Moment hierarchy for the mixed-field Ising antiferromagnet on the columnar dimer square lattice, J = (1, 0.4, 0.2), g = 1.5, h = 0.5

Spins 1/2 with Pauli matrices X, Y, Z sit on the infinite columnar dimer square lattice. Its 2D cell has two sites (A1, A2), and A2(−1,0) is A2 shifted by (−1,0) cells. Each cell's four bonds form three symmetry classes:
class 1, J₁ = 1: A1–A2 (making dimers)
class 2, J₂ = 0.4: A1–A2(−1,0) (making dimers)
class 3, J₃ = 0.2: A1–A1(0,1), A2–A2(0,1) (making chains)
H = Σ J ZᵢZⱼ − h Σ Xᵢ − g Σ Zᵢ counts each bond once, with g = 1.5 and h = 0.5. Bound the ground-state energy per site, e.

Bounds and proved ranges are rounded outwards (lower ends down, upper ends up). Gaps and percentages come from the printed numbers.

Let z₁, z₂, z₃ be the means of ⟨ZZ⟩ over each class, x that of ⟨X⟩ over the sites and m that of ⟨Z⟩ over the sites. Then e = 0.5 z₁ + 0.2 z₂ + 0.2 z₃ − 0.5 x − 1.5 m. Squares give a first bound. Products are symmetrized, so that anticommuting strings cancel, and a string outside H is bounded by ±1.
Call A1 site 0 and A2, A2(−1,0), A1(0,1), A1(0,−1) sites 1 to 4, with T₁ = Z₀Z₁, T₂ = Z₀Z₂, T₃ = Z₀Z₃+Z₀Z₄, T₄ = X₀ and T₅ = Z₀. For V = −1.3 − 0.64 T₁ − 0.24 T₂ − 0.12 T₃ + 0.62 T₄ + T₅,
  0 ≤ V² = 1.69 + 1.664 T₁ + 0.624 T₂ + 0.312 T₃ − 1.612 T₄ − 2.6 T₅ + 0.4096 T₁² + 0.3072 T₁T₂ + 0.1536 T₁T₃ − 0.7936 T₁T₄ − 1.28 T₁T₅ + 0.0576 T₂² + 0.0576 T₂T₃ − 0.2976 T₂T₄ − 0.48 T₂T₅ + 0.0144 T₃² − 0.1488 T₃T₄ − 0.24 T₃T₅ + 0.3844 T₄² + 1.24 T₄T₅ + T₅².
On average T₁ = z₁, T₂ = z₂, T₃ = 2z₃, T₄ = x, T₅ = m, T₁² = 1, T₁T₂ ≤ 1, T₁T₃ ≤ 2, T₁T₄ = 0, T₁T₅ = m, T₂² = 1, T₂T₃ ≤ 2, T₂T₄ = 0, T₂T₅ = m, T₃² ≤ 4, T₃T₄ = 0, T₃T₅ = 2m, T₄² = 1, T₄T₅ = 0 and T₅² = 1, so 1.664 z₁ + 0.624 z₂ + 0.624 z₃ − 1.612 x − 4.84 m ≥ −4.3288.
Multiplying by 0.3099 gives e ≥ −1.3415 + R, with the remainder R = −0.01568 z₁ + 0.00663 z₂ + 0.00663 z₃ − 0.00045 x − 0.00009 m (rounded away from zero). Since z₁ ≤ 1, z₂ ≥ −1, z₃ ≥ −1, x ≤ 1 and m ≤ 1, R ≥ −0.02948. So e ≥ −1.3710.

Any state bounds e from above. These repeat a unit along the given cell vectors, perhaps with commuting or disjoint gates on top, so that interval arithmetic can evaluate them on the infinite lattice.
optimized unit | repeated by | e ≤
four unentangled spins | (1,0) (0,2) | −1.0675
four spins with 8 commuting gates exp(−iθSᶻSᶻ), one a bond, in local axes | (1,0) (0,2) | −1.0742
two 12-site clusters | (2,−4) (1,4) | −1.0746
two 12-site clusters joined by six 4-site gates | (2,−4) (1,4) | −1.0759

The matrix ⟨P†Q⟩ over any list of operators is positive semidefinite in every state. A ground state averaged over symmetries keeps its energy, so entries can be equated under translations and 4 point operations, and many vanish or coincide by spin symmetries and time reversal. Optimizing over the remaining entries, or moments, is a semidefinite program, whose dual certificate is verified in interval arithmetic. The list is centred on A1, with 1 included, and reach is the sum of an operator's sites' distances from the centre, in bonds. For example, with A1, A2, A2(−1,0), A1(0,1) as sites 0 to 3, the matrix's real part includes
P \ Q | Z₀ | Z₁ | Z₂ | Z₃ | iY₀
Z₀ | 1 | z₁ | z₂ | z₃ | x
Z₁ | z₁ | 1 | ⟨Z₁Z₂⟩ | ⟨Z₁Z₃⟩ | 0
Z₂ | z₂ | ⟨Z₁Z₂⟩ | 1 | ⟨Z₂Z₃⟩ | 0
Z₃ | z₃ | ⟨Z₁Z₃⟩ | ⟨Z₂Z₃⟩ | 1 | 0
iY₀ | x | 0 | 0 | 0 | 1

rung | operators added (how many) | moments | e ≥ | relative gap to −1.0759 | uncertified z₁, z₂, z₃, x, m | seconds
1 | X, Y, Z to reach 1 (15); H's own bond strings to reach 1 (4) | 42 | −1.1139 | 3.5% | −0.39, −0.37, −0.36, 0.66, 0.30 | <0.1
2 | X, Y, Z to reach 2 (39) | 119 | −1.1022 | 2.4% | −0.39, −0.37, −0.36, 0.63, 0.30 | <0.1
3 | other Pauli strings on bonds to reach 1 (32) | 292 | −1.0859 | 0.93% | −0.35, −0.33, −0.31, 0.64, 0.31 | 0.1
4 | products of spins two steps apart to reach 2 (126) | 1398 | −1.0825 | 0.61% | −0.35, −0.32, −0.30, 0.64, 0.31 | 3
5 | X, Y, Z to reach 4 (123); three-spin products to reach 2 (162) | 6748 | −1.0791 | 0.30% | −0.36, −0.33, −0.32, 0.62, 0.31 | 110
Three-spin products live on connected triples.

Starting from rung 4's −1.0825, each group of operators is either dropped or extended by one shell, and the extensions' gains were used to choose rung 5:
operators | e ≥ if dropped | next reach (how many) | moments | e ≥ if extended
X, Y, Z | −1.0833 | 3 (75) | 2157 | −1.0806
H's own bond strings | −1.0825 | 3 (16) | 1645 | −1.0824
other Pauli strings on bonds | −1.0847 | not run | – | –
products of spins two steps apart | −1.0859 | not run | – | –
three-spin products | absent | 2 (162) | 1480 | −1.0818
Dropping products of spins two steps apart costs most, 0.0034 or 52% of that rung's gap. Of the extensions that were run, that of X, Y, Z gains most, 0.0019 or 29% of that rung's gap.

Rung 5 raises the −1.3710 worked out above to −1.0791, with a separate certificate that isn't printed. So −1.0791 ≤ e ≤ −1.0759, which is 0.0084 to 0.0116 below the unentangled state's −1.0675. Diagonalizing 16 sites with periods (2,0) (0,4) gives an uncertified −1.0784. Minimizing and maximizing a mean under rung 4 and e ≤ −1.0759 bounds it too.
symmetry-averaged mean | rung 5, uncertified | best trial state | proved range
z₁ | −0.360 | −0.383 | −0.557 to −0.114
z₂ | −0.332 | −0.356 | −0.540 to −0.069
z₃ | −0.315 | −0.342 | not run
x | 0.623 | 0.607 | not run
m | 0.305 | 0.294 | 0.207 to 0.428
ZZ on A1–A2(0,1) (2 steps) | 0.498 | not run | 0.342 to 0.633
ZZ on A1–A2(−1,1) (2 steps) | 0.490 | not run | 0.327 to 0.632
ZZ on A1–A1(1,1) (3 steps) | −0.295 | not run | −0.532 to −0.005
ZZ on A1–A2(0,2) (3 steps) | −0.290 | not run | not run
ZZ on A1–A1(1,2) (4 steps) | 0.478 | not run | not run

At other values of h, rung 4 and a state with commuting gates, its repeating unit and angles chosen afresh for each row, give these bounds, beside some of the rung's uncertified means:
h | e ≥ | e ≤ | relative gap | x | ZZ on A1–A2(0,1)
0.1 | −0.9090 | −0.9089 | 0.011% | 0.18 | 0.95
0.3 | −0.9732 | −0.9713 | 0.20% | 0.45 | 0.71
0.7 | −1.2231 | −1.2079 | 1.3% | 0.76 | 0.35
0.9 | −1.3809 | −1.3700 | 0.80% | 0.81 | 0.28
1.3 | −1.7180 | −1.7129 | 0.30% | 0.87 | 0.21